Three bosons in a tilted box with two barriers, in one dimension

Three bosons (ħ = m = 1) move in the continuum between hard walls at x = ±6, in the potential v(x) = 0.5χ[−2.5, −1.5] + 0.1x + χ[1.75, 2.25], where χ is 1 on its interval and 0 elsewhere. They have the softened dipolar repulsion w(r) = 0.5/(r² + 0.5625)^(3/2). E is the lowest level, and E′ the second level.

Bounds, including those on one-particle levels and Onsager's cost, are rounded outwards (lower ones down, upper ones up). Gaps come from the printed numbers.

The lowest one-particle levels are:
orbital | free wavenumber | energy to first order in v | certified at least
1 | (1/12)π | 0.034 + 0.125 | −0.149
2 | (1/6)π | 0.137 + 0.124 | 0.172
3 | (1/4)π | 0.308 + 0.005 | 0.497
4 | (1/3)π | 0.548 + 0.120 | 0.640
Dropping w gives E ≥ −3 × 0.149 = −0.447.

Onsager: w is positive definite, so the three particles with countercharges 0.6, 0.6 and 0.5 at −4.5, −3 and 0 have energy ≥ 0, self-terms included. In place of their repulsion, v gains 0.6w(|x + 4.5|) + 0.6w(|x + 3|) + 0.5w(|x|), at a cost of ½(3 + 0.6² + 0.6² + 0.5²)w(0) + 0.36w(1.5) + 0.3w(3) + 0.3w(4.5) ≤ 2.398. The new levels give E ≥ 3 × 0.371 − 2.398 = −1.285, worse than dropping w.

A preliminary trial state gives E ≤ 0.31. Bazley's inequality w ≥ P[P(w + c)⁻¹P]⁻¹P − c holds for any projection P and shift c > 0. If P keeps the orbital products with energy under the cutoff 0.31 + 3c, all others stay at or above 0.31, and a finite matrix gives the bound. Projected singly, the pairs in the orbitals (1,1,1), even or odd under exchange, would trade means for harmonic means:
pair | number | ⟨w⟩ | 1/⟨1/(w + 0.1)⟩ − 0.1
(1,1) even | 3 | 0.449 | 0.201
First order is about −0.447 + 3 × 0.449 ≈ 0.900. The cutoff 0.61 keeps seven states and gives 0.107. The best trial state's main configurations in the first eight orbitals have these uncertified weights.
orbitals | energy | in that matrix's lowest state | in the best trial state
(1,1,2) | −2 × 0.149 + 0.172 = −0.126 | 0.5476 | 0.6892
(1,1,1) | −3 × 0.149 = −0.447 | 0.4381 | 0.2078
(1,1,3) | −2 × 0.149 + 0.497 = 0.199 | 0.0076 | 0.0446
(2,2,2) | 3 × 0.172 = 0.516 | 0.0023 | 0.0090
(1,2,3) | −0.149 + 0.172 + 0.497 = 0.520 | 0.0019 | 0.0063
(1,1,4) | −2 × 0.149 + 0.640 = 0.342 | 0.0025 | 0.0046
(1,3,3) | −0.149 + 2 × 0.497 = 0.845 | left out | 0.0046
all others | – | under 0.0005 | 0.0339

Rayleigh–Ritz gives upper bounds, and gaps are relative to w's effect, 0.751.
c | cutoff | states | lower | upper | gap | time
0.1 | 0.61 | 7 | 0.10 | 0.37 | 36% | 60 ms
0.3 | 1.21 | 17 | 0.21 | 0.35 | 19% | 70 ms
0.7 | 2.41 | 49 | 0.275 | 0.315 | 5.3% | 90 ms
1.5 | 4.81 | 147 | 0.2971 | 0.3067 | 1.3% | 0.12 s
3 | 9.31 | 395 | 0.3028 | 0.3047 | 0.25% | 0.20 s
7 | 21.31 | 1378 | 0.30411 | 0.30423 | 0.016% | 2.0 s
At the fixed cutoff 9.31, c = 0.15 gives 0.2928, c = 1.5 gives 0.3015, c = 3 gives 0.3028 and c = 3.3 gives only the omitted states' 9.31 − 3 × 3.3 = −0.59. Altogether 0.30411 ≤ E ≤ 0.30423.

The same method encloses the other states.
state | bound without w | main orbitals and weight | lower | upper | minus E
second level | −0.126 | (1,2,2), 27% | 0.552724 | 0.552807 | [0.248494, 0.248697]
third level | 0.195 | (1,2,2), 45% | 0.70440 | 0.70453 | [0.40017, 0.40042]

Other repulsions give:
w | E | E′ − E
0.05/(r² + 0.5625)^(3/2) | [−0.31506, −0.31493] | [0.26497, 0.26518]
0.125/(r² + 0.5625)^(3/2) | [−0.14734, −0.14684] | [0.21193, 0.21285]
0.25/(r² + 0.5625)^(3/2) | [0.0532, 0.0543] | [0.2236, 0.2262]
0.75/(r² + 0.5625)^(3/2) | [0.4791, 0.4810] | [0.17053, 0.17332]